Seven quantum particles joined as a network of 16 bonds: bounds from springs

Seven distinguishable particles of mass 1, except that number 4 has mass 2, move in the two-dimensional continuum at zero total momentum. They are bonded along 14, 15, 16, 17, 24, 25, 26, 27, 35, 36, 37, 46, 47, 56, 57, 67, and H = Σpᵢ²/2mᵢ + Σ_bonds v(r), with ħ = 1. Bound the ground-state energy E for v = √r and v = r⁶.

Bounds are rounded outwards (lower ones down, upper ones up), and the constants in their formulas in the safe direction. Percentages come from the printed numbers.

If the kinetic energy is at least Σap², with each p conjugate to its bond, then E is at least the sum of the lowest levels e(a) of ap² + v. The naive split divides each particle's 1/2m equally among its bonds. Any springs kr²/2 on the bonds give a split that wastes nothing: if their ground state has ⟨r²⟩ = D on a bond, then a = kD²/2 and p = Σₗ⟨rₗ·r⟩pₗ/⟨r²⟩ (optimized Hall–Post). In the tables D, a and e are rounded down in turn, and sums count each bond of a row. For k = 1 the normal modes' z = ω² solve (z − 4)(z − 7)(z⁴ − 19z³ + 128z² − 357z + 344) = 0, and are 2.17, 3.67, 4, 6.24, 6.92, 7, so Σω = ΣD ≈ 13.16.
bonds | naive a | D | a
14, 24 | 1/8 + 1/16 = 3/16 | 0.77938 | 0.30371
15, 25 | 1/8 + 1/10 = 9/40 | 0.87559 | 0.38332
16, 17, 26, 27 | 1/8 + 1/12 = 5/24 | 0.83863 | 0.35165
35 | 1/6 + 1/10 = 4/15 | 0.92726 | 0.42990
36, 37 | 1/6 + 1/12 = 1/4 | 0.90632 | 0.41070
46, 47 | 1/16 + 1/12 = 7/48 | 0.71063 | 0.25249
56, 57 | 1/10 + 1/12 = 11/60 | 0.79083 | 0.31270
67 | 1/12 + 1/12 = 1/6 | 0.75592 | 0.28570

For v = √r, scaling gives e(a) ≥ 1.51575 a^(1/5). The best springs obey k ∝ 1/D^(3/4), solved by iteration (0.07 s) and rounded.
bond | naive e | e at k = 1 | tuned k | D | a | e
14 (×2) | 1.084 | 1.19431 | 0.92 | 0.81854 | 0.30820 | 1.19782
15 (×2) | 1.124 | 1.25123 | 0.82 | 0.94992 | 0.36996 | 1.24239
16 (×4) | 1.107 | 1.22984 | 0.86 | 0.89616 | 0.34533 | 1.22539
35 | 1.163 | 1.28026 | 0.77 | 1.03644 | 0.41357 | 1.27039
36 (×2) | 1.148 | 1.26862 | 0.79 | 1.00380 | 0.39800 | 1.26067
46 (×2) | 1.031 | 1.15100 | 1 | 0.73363 | 0.26910 | 1.16576
56 (×2) | 1.079 | 1.20130 | 0.9 | 0.84851 | 0.32398 | 1.20984
67 | 1.059 | 1.17980 | 0.94 | 0.79745 | 0.29888 | 1.19049
Summing over bonds gives E ≥ 17.582 (naive), 19.51234 (k = 1) and 19.51540 (tuned k). Parabolas α + 0.479 kr²/2 that touch v lie above it, so envelope theory gives Σα + Σω ≤ 12.741 + 12.276 × √0.479, and E ≤ 21.238. A Gaussian with variances sD has ⟨H⟩ ≤ 3.0688/s + 16.703 s^(1/4), so E ≤ 19.632 at s = 0.782. Write it as exp(−ρ²/4s). Any function of this hyperradius ρ sees at most −1.0230∇² + 9.1175 √ρ in 12 dimensions, the operator that reproduces those terms, so E ≤ 19.606.
Thus 19.51540 ≤ E ≤ 19.606. Relative to the best upper bound, the three splits fall short by 10%, 0.48% and 0.46%, and the envelope misses by 8.3%. Tuning the springs closes 3% of the gap left at k = 1.

For v = r⁶, scaling gives e(a) ≥ 2.60938 a^(3/4). The best springs obey k ∝ D², solved by iteration (0.07 s) and rounded.
bond | naive e | e at k = 1 | tuned k | D | a | e
14 (×2) | 0.743 | 1.0675 | 0.82 | 0.85526 | 0.29990 | 1.0574
15 (×2) | 0.852 | 1.2711 | 0.95 | 0.92128 | 0.40315 | 1.3201
16 (×4) | 0.804 | 1.1915 | 0.9 | 0.89840 | 0.36320 | 1.2208
35 | 0.968 | 1.3853 | 1 | 0.94814 | 0.44948 | 1.4324
36 (×2) | 0.922 | 1.3386 | 0.98 | 0.93639 | 0.42964 | 1.3847
46 (×2) | 0.615 | 0.9294 | 0.71 | 0.80177 | 0.22820 | 0.8615
56 (×2) | 0.731 | 1.0911 | 0.8 | 0.85150 | 0.29002 | 1.0312
67 | 0.680 | 1.0196 | 0.76 | 0.82973 | 0.26161 | 0.9545
Summing over bonds gives E ≥ 12.590 (naive), 18.5663 (k = 1) and 18.5799 (tuned k). Parabolas α + 2.32 kr²/2 that touch v lie below it, so envelope theory gives Σα + Σω ≥ −6.244 + 12.302 × √2.32, and E ≥ 12.493. A Gaussian with variances sD has ⟨H⟩ ≤ 3.0756/s + 530.26 s³, so E ≤ 19.557 at s = 0.21. Functions of its hyperradius see at most −1.0252∇² + 0.19727 ρ⁶ in 12 dimensions, so E ≤ 19.227.
Thus 18.5799 ≤ E ≤ 19.227. Relative to the best upper bound, the three splits fall short by 35%, 3.4% and 3.4%, and the envelope misses by 35%. Tuning the springs closes 2% of the gap left at k = 1.